A one-dimensional complex A₃B₂ with contact forces

The real line holds three bosons A of mass 9 and charge −1 and two bosons B of mass 5 and charge 2. H = Σpᵢ²/2mᵢ + Σgᵢⱼδ(xᵢ − xⱼ) over ten pairs (ħ = 1), with the charges' products g(AA) = 1, g(AB) = −2 and g(BB) = 4. Is A₃B₂ stable, and where is the bottom E of its spectrum?

Decimal bounds, including those on the margin of stability, are rounded outwards (lower ones down, upper ones up). Percentages come from the printed bounds.

A pair of reduced mass μ has the cusp exp(−κ|x|), with κ = −μg: κ(AA) = −1 × 9/2 = −9/2, κ(AB) = 2 × 45/14 = 45/7 and κ(BB) = −4 × 5/2 = −10. So AB is bound at −½ × 45/7 × 2 = −45/7.

Hall–Post: the internal kinetic energy is the sum of the pairs' relative ones with weights (mᵢ + mⱼ)/37, and each weight divides that pair's energy. Dropping the AA and BB repulsion leaves E ≥ −6 × (45/7)/(14/37) = −4995/49 ≥ −101.9388.

Barta: E is at least the least Hψ/ψ of any positive ψ. The product ψ of the ten cusps cancels every δ, and decays in each gap at the rate a = Σκ of the pairs spanning it. With vᵢ = −∂ᵢ ln ψ/mᵢ, the six orderings up to reflection have
ordering | a | v | Hψ/ψ = −Σ½mv² | probability, rounded to sum to 1
AAABB | 27/7, 117/7, 270/7, 65/7 | −3/7, −10/7, −17/7, 41/7, 13/7 | −81/98 − 450/49 − 2601/98 − 8405/98 − 845/98 = −6416/49 | 0.0001
AABAB | 27/7, 117/7, 2/7, 65/7 | −3/7, −10/7, 23/7, −1, 13/7 | −81/98 − 450/49 − 2645/98 − 9/2 − 845/98 = −2456/49 | 0.0069
AABBA | 27/7, 117/7, 2/7, 27/7 | −3/7, −10/7, 23/7, −5/7, 3/7 | −81/98 − 450/49 − 2645/98 − 125/98 − 81/98 = −1916/49 | 0.0166
ABAAB | 27/7, 2/7, 2/7, 65/7 | −3/7, 5/7, 0, −1, 13/7 | −81/98 − 125/98 − 9/2 − 845/98 = −746/49 | 0.4049
ABABA | 27/7, 2/7, 2/7, 27/7 | −3/7, 5/7, 0, −5/7, 3/7 | −81/98 − 125/98 − 125/98 − 81/98 = −206/49 | 0.4874
BAAAB | 65/7, 2/7, 2/7, 65/7 | −13/7, 1, 0, −1, 13/7 | −845/98 − 9/2 − 9/2 − 845/98 = −1286/49 | 0.0841
The least value, in AAABB, proves E ≥ −6416/49 ≥ −130.9388. The probabilities go as 1/Πa, halved for ABABA and BAAAB with no separate mirror image, and averaging with their unrounded values gives E ≤ −11.4254.

The v need not be a gradient. Squaring ∂ᵢ + mᵢvᵢ proves E ≥ −max Σ½mv² whenever the separation speeds of two neighbours, before and after their exchange, add up to at least −2g: −2 for AA, 4 for AB and −8 for BB. The optimum rounds to this, with v reversed and negated in mirror images.
ordering | v | Σ½mv²
AAABB | 0, −0.32, −1.32, 2.96, 0 | 30.2056
AABAB | −0.67, −1.67, 0.9, 0.62, 2.18 | 30.2059
AABBA | −0.17, −1.17, 2.39, −1.57, 0.87 | 30.13865
ABAAB | −1.58, −0.64, 0.79, −0.21, 2.43 | 30.02695
ABABA | −1.8, −0.44, 0, 0.44, 1.8 | 30.128
BAAAB | −2.06, 1, 0, −1, 2.06 | 30.218
In AABBA, for instance, AA has 2 × (−1) = −2, AB has 3.56 + 0.44 = 4 with ABABA, BB has 2 × (−3.96) = −7.92 and BA has 2.44 + 1.56 = 4 with AABAB. Hence E ≥ −30.218.

For an upper bound, let the rate in a gap depend freely on the two groups that it separates: a = 8.9 for A–A₂B₂, 10.7 for B–A₃B, 18.9 for A₂–AB₂, 8.3 for AB–A₂B and 30.6 for B₂–A₃.
ordering | probability, rounded to sum to 1 | v | Σ½mv² | contacts Σga
AAABB | 0.0384 | −89/90, −10/9, −1.3, 3.98, 2.14 | 68.61 | 8.9 + 18.9 − 61.2 + 42.8 = 9.4
AABAB | 0.1415 | −89/90, −10/9, 2.12, −4/15, 2.14 | 32.96 | 8.9 − 37.8 − 16.6 − 21.4 = −66.9
AABBA | 0.1701 | −89/90, −10/9, 2.12, −0.12, 89/90 | 25.63 | 8.9 − 37.8 + 33.2 − 17.8 = −13.5
ABAAB | 0.3223 | −89/90, 0.12, 0, −4/15, 2.14 | 16.21 | −17.8 − 16.6 + 8.3 − 21.4 = −47.5
ABABA | 0.1937 | −89/90, 0.12, 0, −0.12, 89/90 | 8.873 | −17.8 − 16.6 − 16.6 − 17.8 = −68.8
BAAAB | 0.1340 | −2.14, 4/15, 0, −4/15, 2.14 | 23.54 | −21.4 + 8.3 + 8.3 − 21.4 = −26.2
The unrounded entries give E ≤ −21.7943, and sums of 3, 8 and 24 such functions, with identical particles told apart and then symmetrized, give −22.5273, −23.2402 and −23.5499 (7.7 s).

Against E ≤ −23.5499, relative gaps are 333% for Hall–Post, 456% for Barta and 28% for the unrounded v, whose bound is −30.1501 (20 ms). Dropping the AA repulsion lowers that to −39.669. Dropping the BB repulsion lowers that to −41.685. Uncertified, the optimum's multipliers (and the trial state) give probability 0.201 (0.303) to ABAAB, 0.167 (0.194) to AABAB and 0.075 (0.160) to ABABA, the trial state's three likeliest orderings, while ⟨δ⟩ is 1.44 (2.75) for AA, 5.38 (5.20) for AB and under 0.01 (1.71) for BB.

The same bound on the fragments gives thresholds of at least −20.7809 for A + A₂B₂, at least −19.1351 for AB + A₂B, at least −17.7898 for B + A₃B, at least −10.4729 for A₂ + AB₂ and 0 for B₂ + A₃. So A₃B₂ is stable, by at least 2.7690, or about 12% of |E|.